Certified bond orders and spin correlations of a ring of 10 sites in the Hubbard model

The 10 sites have one orbital each, and the 10 bonds are 1–2–…–10 and 1–10. The Hamiltonian is H = −t Σ hᵢⱼ + U Σ nᵢ↑nᵢ↓, where hᵢⱼ = Σσ (c†ᵢσ cⱼσ + h.c.) hops along a bond. Here t = 1 and U = 4, so energies are in units of t.

Consider the lowest state of this finite lattice model with nine electrons and total spin S = Sᶻ = 1/2, or the equal mixture if there are several. We bound its expectation values of four local operators X, such as h₁₂, n₁↑n₁↓ and S₁·S₂. A bond's order is ⟨hᵢⱼ⟩/2.

Bounds are rounded outwards (lower ones down, upper ones up). Ratios and percentages come from the printed numbers.

The one-electron levels are ±2, ±1.618 (twice) and ±0.618 (twice), so nine free electrons leave an open shell, with three in the two orbitals at −0.618. A Lanczos vector of spin 1/2 over 52,920 determinants shows that the lowest doublet has ⟨H⟩ ≤ −6.8531, against −5.3361 for the best determinant found, a correlation energy of 1.5170. So that doublet's ⟨X⟩ lies between the least and greatest values over all moments that obey its ceiling on ⟨H⟩, make ⟨A†B⟩ a positive semidefinite matrix, and have ⟨A†Z⟩ = 0 for Z = Σnᵢ − 9 and the total Sᶻ − 1/2 and S⁺. They are also invariant under the 20 permutations of the sites that preserve H. A and B run over 1, cᵢσ, nᵢ, nᵢ↑nᵢ↓, cᵢ↑cᵢ↓ and the spins Sᵢ and the families below, together with adjoints, spin-rotated images and i ↔ j.

level | added | moments | ⟨H⟩ ≥ | room under the ceiling | room/correlation energy | seconds for all X
1 | nᵢ↓cᵢ↑ on the 10 sites | 73 | −8.0752 | 1.2221 | 81% | 0.6
2 | Sᶻᵢcⱼ↑ + S⁻ᵢcⱼ↓ on the 10 bonds; Sᶻᵢcₖ↑ + S⁻ᵢcₖ↓ on the 10 pairs i, k two bonds apart | 231 | −7.4195 | 0.5664 | 37% | 2.4
3 | c†ᵢσ cⱼσ′ and cᵢσ cⱼσ′ on the 10 bonds; nᵢcⱼ↑ on the 10 bonds; c†ⱼ↓cᵢ↑cᵢ↓ on the 10 bonds | 572 | −7.2560 | 0.4029 | 27% | 8.9
4 | stationarity conditions, ⟨[H, A†B]⟩ = 0, true of any eigenstate, for A and B of the form cᵢ↑ or nᵢ↓cᵢ↑ | 572 | −7.2542 | 0.4011 | 26% | 9.2

Each end of each interval on ⟨X⟩ has its own verified certificate.

X | level 1 | level 2 | level 3 | level 4 | symmetry-averaged trial state
h₁₂ | [0.74, 1.21] | [0.81, 1.17] | [0.849, 1.151] | [0.933, 1.081] | 1.010
n₁↑n₁↓ | [0.014, 0.131] | [0.032, 0.121] | [0.040, 0.117] | [0.062, 0.099] | 0.081
S₁·S₂ | [−0.60, 0.49] | [−0.36, −0.14] | [−0.342, −0.196] | [−0.325, −0.201] | −0.257
S₁·S₃ | [−0.49, 0.61] | [−0.17, 0.16] | [−0.108, 0.137] | [−0.107, 0.131] | 0.042

No level proves that the spins on sites 1 and 3 are ferromagnetically correlated, as in the trial state. Stationarity narrows the intervals by 3% for S₁·S₃ up to 52% for n₁↑n₁↓.

A worse trial state raises the ceiling. At level 3 the interval for h₁₂ then grows like this:

ceiling raised by | room | interval | width/√room
0 | 0.4029 | [0.849, 1.151] | 0.48
0.4 | 0.8029 | [0.763, 1.186] | 0.47
1 | 1.4029 | [0.662, 1.214] | 0.47
6 | 6.4029 | [0.085, 1.233] | 0.45

From the first row to the third, the width goes as the room to the power 0.48, near the ½ expected if the least energy at fixed ⟨X⟩ is quadratic in ⟨X⟩.